Two qubits with antisymmetric exchange, and one mode with transverse coupling

With Pauli matrices X, Y, Z and an untruncated oscillator a, in units of a's quantum,
H = 0.25(Z₁ + Z₂) − 0.5(X₁Z₂ − Z₁X₂) + a†a + 0.6(X₁ + X₂)(a + a†).
Bound the ground energy E from below, by sums of squares and by constraints on the ground state's moments.

Bounds are rounded outwards (lower ones down, upper ones up). Gaps and percentages come from the printed numbers, unless stated otherwise.

H is real. A Ritz state with up to 12 quanta gives E ≤ −1.74700437, which is S ≈ 0.629 below the uncoupled level at −1.118. Dropping the square A†A with A = 0.6(X₁ + X₂) + a leaves −0.72 + 0.25(Z₁ + Z₂) − 0.72X₁X₂ − 0.5(X₁Z₂ − Z₁X₂), so E ≥ −2.0499, a gap of 0.48 S.

Any other squares A†A may be dropped too, if what remains acts on the qubits alone. Letting A combine a, a† and qubit operators of the same symmetry gives −1.8040, closing 81% of that gap. Further terms in A, the best pair first, with the runners-up in brackets:
X₁X₂a and X₁X₂a†: −1.7519, 98% closed (in their place, the pair with Y₁Y₂a would reach about −1.7789 and that with X₁Z₂a −1.7812).
Y₁Y₂a and Y₁Y₂a†: −1.7487, 99% closed (in their place, the pair with Z₁Z₂a would reach about −1.7487 and that with iY₁a −1.7514).

Pruned and rounded, such a certificate is H = R + Σ Qᵢⱼvᵢ†vⱼ, with Q positive semidefinite and given by its lower triangle:
v = (X₁, Z₁, X₂, Z₂, X₁Z₂, a, a†, X₁X₂a, X₁X₂a†),
Q = [0.383; 0.153, 0.081; 0.365, 0.145, 0.353; −0.151, −0.079, −0.144, 0.08; 0.055, 0.028, 0.052, −0.028, 0.012; 0.291, 0.098, 0.268, −0.097, 0.035, 0.33; −0.201, −0.098, −0.19, 0.097, −0.035, −0.147, 0.125; 0.308, 0.117, 0.309, −0.116, 0.042, 0.144, −0.143, 0.368; 0.214, 0.117, 0.201, −0.116, 0.042, 0.143, −0.144, 0.147, 0.177].
Expanding reproduces H's terms with oscillators, for example:
X₁a: 0.291 − 0.201 + 0.309 + 0.201 = 0.6
X₂a: 0.308 + 0.214 + 0.268 − 0.19 = 0.6
a†a: 0.33 + 0.125 + 0.368 + 0.177 = 1
Z₁a: 0.098 − 0.098 = 0
iY₂a: 0.042 − 0.042 = 0
Z₂a: −0.097 + 0.097 = 0
iX₁Y₂a: −0.116 + 0.116 = 0
X₁Z₂a: 0.035 − 0.035 = 0
iY₁X₂a: 0.117 − 0.117 = 0
a²: −0.147 + 0.147 = 0
What remains is R = −1.211 + 0.056X₁ + 0.25Z₁ + 0.14Z₂ − 0.442X₁X₂ − 0.198X₁Z₂ + 0.21Z₁X₂ + 0.158Z₁Z₂, whose lowest eigenvalue gives E ≥ −1.825. This short version closes 74% of the first gap.

Allowing every A that is linear in the oscillator is the same as minimizing ⟨H⟩ over moments of degree 2 with all ⟨A†A⟩ ≥ 0, and gives −1.74759. An eigenstate also has ⟨[H, O]⟩ = 0, which that optimum violates. Of the most violated cases, these four gain most, with shares from unrounded bounds:
[H, X₂a] = −0.6 − 0.6X₁X₂ − X₂a + 0.5iY₂a − iX₁Y₂a has the mean 0.0035. Imposed alone, it closes 1.8% of what is left.
[H, X₁a] = −0.6 − 0.6X₁X₂ − X₁a + 0.5iY₁a + iY₁X₂a has the mean 0.0035. Imposed alone, it closes 1.8% of what is left.
[H, X₁X₂a²] = −1.2(X₁a + X₂a) + i(Y₁a² − Y₂a²) − 2X₁X₂a² + 0.5i(X₁Y₂a² + Y₁X₂a²) has the mean 0.0071. Imposed alone, it closes under 1% of what is left.
[H, X₂a²] = −1.2a − 1.2X₁X₂a − 2X₂a² + 0.5iY₂a² − iX₁Y₂a² has the mean −0.0028. Imposed alone, it closes under 1% of what is left.
A ground state has ⟨O†[H, O]⟩ ≥ 0 as well, since O cannot lower its energy. One case limits the fourth moment:
O = a²: ⟨1.2(X₁a†²a + X₂a†²a) + 2a†²a²⟩ ≤ 0.

In the table O runs over the products whose commutator fits the degree, and ⟨Oᵢ†[H, Oⱼ]⟩ is a positive matrix.
constraints | moments | lower bound | gap/S | time
degree 2: squares | 51 | −1.74759 | 9.3e-4 | 20 ms
and [H, O] | 51 | −1.74733 | 5.2e-4 | 20 ms
and O†[H, O] | 51 | −1.74732 | 5.0e-4 | 50 ms
degree 4: squares alone | 125 | −1.74759 | 9.3e-4 | 70 ms
and O†[H, O] for O = a² | 125 | −1.747032 | 4.4e-5 | 50 ms
and [H, O] | 125 | −1.747025 | 3.3e-5 | 60 ms
and O†[H, O] | 125 | −1.74700517* | 1.3e-6 | 0.3 s
*Proved, but the solver was too inaccurate to tell whether these constraints give more.
Squares of degree 4 alone gain nothing, as their quartic terms cannot cancel. The solver's residuals are bounded with the ground state's ‖aᵏψ‖ ≤ 1.2ᵏ, which follows from taking those powers for O. Maximizing ⟨H⟩ under the last row's constraints gives E ≤ −1.7470029 with no trial state.

With ⟨H⟩ held below the Ritz bound, the sixth row encloses these moments of the equal mixture of ground states:
moment | first row's optimum (uncertified) | proved
⟨Z₁⟩ | −0.243 | [−0.247, −0.238]
⟨Z₂⟩ | −0.243 | [−0.247, −0.238]
⟨X₁Z₂⟩ | 0.486 | [0.483, 0.488]
⟨Z₁X₂⟩ | −0.486 | [−0.488, −0.483]
⟨X₁a⟩ | −0.851 | [−0.853, −0.850]
⟨X₂a⟩ | −0.851 | [−0.853, −0.850]
⟨a²⟩ | 1.021 | [1.020, 1.023]
⟨a†a⟩ | 0.901 | [0.902, 0.905]